A lower bound from overlapping impurity models for a C₂₀H₁₂ hydrocarbon with four hexagons and one heptagon in the Hubbard model

The molecule is C₂₀H₁₂, with the SMILES C1=Cc2cccc3ccc4ccc5cccc1c5c4c23. Its 20 carbons, numbered in that order, have one π orbital each, and the 24 bonds are 1–2–…–20, 1–17, 3–20, 7–20, 10–19 and 13–18. The Hamiltonian is H = −t Σ hᵢⱼ + U Σ nᵢ↑nᵢ↓, where hᵢⱼ = Σσ (c†ᵢσ cⱼσ + h.c.) hops along a bond. Here t = 1 and U = 1.5, so energies are in units of t.

We bound E₀, the lowest energy of this finite lattice model with 20 π electrons, by writing H as small impurity models plus free electrons.

Bounds are rounded outwards (lower ones down, upper ones up). Gaps and their percentages come from the printed numbers.

The Hückel levels are −2.569, −2.177, −1.937, −1.564, −1.479, −1.240, −1.106, −1, −0.669, −0.316, 0.493, 0.690, 0.696, 1.146, 1.259, 1.452, 1.709, 1.808, 2.274 and 2.529, so 20 free electrons close a shell below a gap of 0.809. The best determinant found gives −20.610 and a matrix-product state of bond dimension 320 gives E₀ ≤ −21.306. The difference, 0.696, serves as the correlation energy.

Let P be the spin-summed density matrix of free electrons at a temperature τ. For τ = 0.3, the best of seven tried for single atoms, the chemical potential is 0.02 and the occupations, each rounded from its full value, are over 1.99 (×3), 1.99 (×2), 1.97, 1.95, 1.94, 1.82, 1.51, 0.34, 0.19 (×2), 0.05, 0.03, 0.02, 0.01 (×2) and under 0.01 (×2). In P, atom i is tied to just one other orbital, its bath fᵢ ∝ Σ Pᵢⱼcⱼ over j ≠ i. Since 1.5n↑n↓ = 0.75(n − 1)² + 0.75(n − 1), we take from H, for each atom, the two-orbital piece 0.75(nᵢ − 1)² − vΣσ(c†ᵢσfᵢσ + h.c.) + a(nᵢ − 1) + b(Σσ f†ᵢσfᵢσ − 1), with fᵢ normalized. What remains has no interaction, and the lowest energies of all the parts add up to a lower bound, although the fᵢ overlap. A piece's lowest energy is taken over all electron numbers. Below, fᵢ is row i of 100P, rounded and without its smallest entries, for the first of the equivalent atoms; v, a and b are tuned; and the slack is the piece's mean in the symmetry-averaged trial state less its bound.

atoms | fᵢ ∝ | v | a | b | energy ≥ | slack
1, 2 | 68c₂ + 50c₁₇ − 15c₄ − 12c₂₀ + 9c₆ − 9c₁₅ − 9c₁₉ − 5c₁₃ + 4c₁₁ + 3c₁₀ + 3c₁₈ | 0.32 | −0.24 | −0.25 | −0.3668 | 0.051
3, 17 | 57c₄ + 50c₂ + 49c₂₀ − 22c₆ − 9c₁₇ − 8c₁₈ − 7c₁₀ + 4c₁₂ | 0.4 | −0.23 | −0.26 | −0.5088 | 0.052
4, 16 | 64c₅ + 57c₃ − 21c₇ − 15c₁ + 9c₉ − 7c₁₉ + 5c₁₆ + 4c₁₈ − 3c₁₄ | 0.32 | −0.3 | −0.24 | −0.3676 | 0.051
5, 15 | 65c₆ + 64c₄ − 20c₂₀ − 11c₈ − 9c₂ + 7c₁₀ + 5c₁₈ − 4c₁₂ | 0.49 | −0.15 | −0.16 | −0.6744 | 0.028
6, 14 | 65c₅ + 55c₇ − 22c₃ − 13c₉ + 9c₁ + 5c₁₁ − 3c₁₆ | 0.29 | −0.28 | −0.21 | −0.3169 | 0.058
7, 13 | 55c₆ + 53c₈ + 52c₂₀ − 21c₄ − 17c₁₀ + 8c₁₂ − 7c₁₈ − 5c₂ | 0.56 | −0.28 | −0.29 | −0.8062 | 0.032
8, 12 | 69c₉ + 53c₇ − 20c₁₉ − 12c₁₁ − 11c₅ + 8c₁₃ − 4c₁₅ + 4c₁₇ | 0.34 | −0.26 | −0.25 | −0.4016 | 0.043
9, 11 | 69c₈ + 53c₁₀ − 20c₂₀ − 13c₆ − 12c₁₂ + 9c₄ + 5c₁₄ + 4c₂ | 0.39 | −0.16 | −0.15 | −0.4905 | 0.036
10 | 53c₉ + 53c₁₁ + 52c₁₉ − 17c₇ − 17c₁₃ − 7c₃ + 7c₅ + 7c₁₅ − 7c₁₇ + 3c₁ + 3c₂ | 0.44 | −0.2 | −0.18 | −0.5817 | 0.044
18, 20 | 52c₁₃ + 50c₁₉ + 49c₁₇ − 20c₁₁ − 20c₁₅ − 12c₂ − 8c₃ − 7c₇ + 5c₅ + 4c₄ + 3c₁ + 3c₂₀ | 0.39 | −0.19 | −0.27 | −0.4920 | 0.050
19 | 52c₁₀ + 50c₁₈ + 50c₂₀ − 20c₈ − 20c₁₂ − 9c₁ − 9c₂ − 7c₄ − 7c₁₆ | 0.43 | −0.11 | −0.18 | −0.5644 | 0.047

The 20 pieces add up to at least −9.9957. H's one-body matrix less theirs has eigenvalues e = −1.2165, −0.7542, −0.6692, −0.2456, −0.1351, 0.0220, 0.1516, 0.3280, 0.3818, 0.3820, 0.3828, 0.3846, 0.3855, 0.7493, 0.8864, 1.0856, 1.4057, 1.4101, 1.9630 and 2.1122, and the remainder is Σ e(n − 1) over those orbitals. With 20 electrons Σ e(n − 1) is at least −12.521, so E₀ ≥ −12.521 − 9.9957 = −22.5167. The 20 pieces' slacks add up to 0.893, which is 74% of the 1.2107 between this and the upper bound. The pieces take so much hopping that the gap at the Fermi level shrinks from 0.809 to almost nothing in the remainder.

With P unrounded, τ sets how far the baths reach. A piece can also be a bond with its baths (orthogonalized to it and each other), any one-body terms and tuned shares of U. Each bound is found and verified in about 0.5 s for atoms and 3.3 s for bonds, and gaps are shares of the correlation energy.

τ | neighbours' share of Σ Pᵢⱼ², i ≠ j | E₀ ≥ from 20 atoms | gap | E₀ ≥ from 24 bonds | gap
0.1 | 85% | −22.870 | 225% | −21.910 | 87%
0.2 | 87% | −22.668 | 196% | −21.862 | 80%
0.3 | 90% | −22.474 | 168% | −21.835 | 76%
0.5 | 95% | −22.488 | 170% | −21.830 | 75%
0.7 | 97% | −22.723 | 204% | −21.869 | 81%
1 | 99% | −23.064 | 253% | −21.958 | 94%
2 | 99.9% | −23.483 | 313% | −22.102 | 114%

Without baths, the bounds and gaps are −28.102 (976%) for atoms, −26.274 (714%) for bonds, −24.237 (421%) for triples and −22.684 (198%) for connected sets of four. At best, −21.830 ≤ E₀ ≤ −21.306. At other U, the best of those temperatures give:

U | best determinant | E₀ ≤ | τ | E₀ ≥ from atoms | gap | τ | E₀ ≥ from bonds | gap
2 | −18.110 | −19.367 | 0.5 | −21.018 | 131% | 0.7 | −20.093 | 58%
4 | −10.690 | −13.292 | 1 | −16.515 | 124% | 1 | −14.544 | 48%
8 | −5.637 | −7.460 | 2 | −10.783 | 182% | 2 | −8.617 | 63%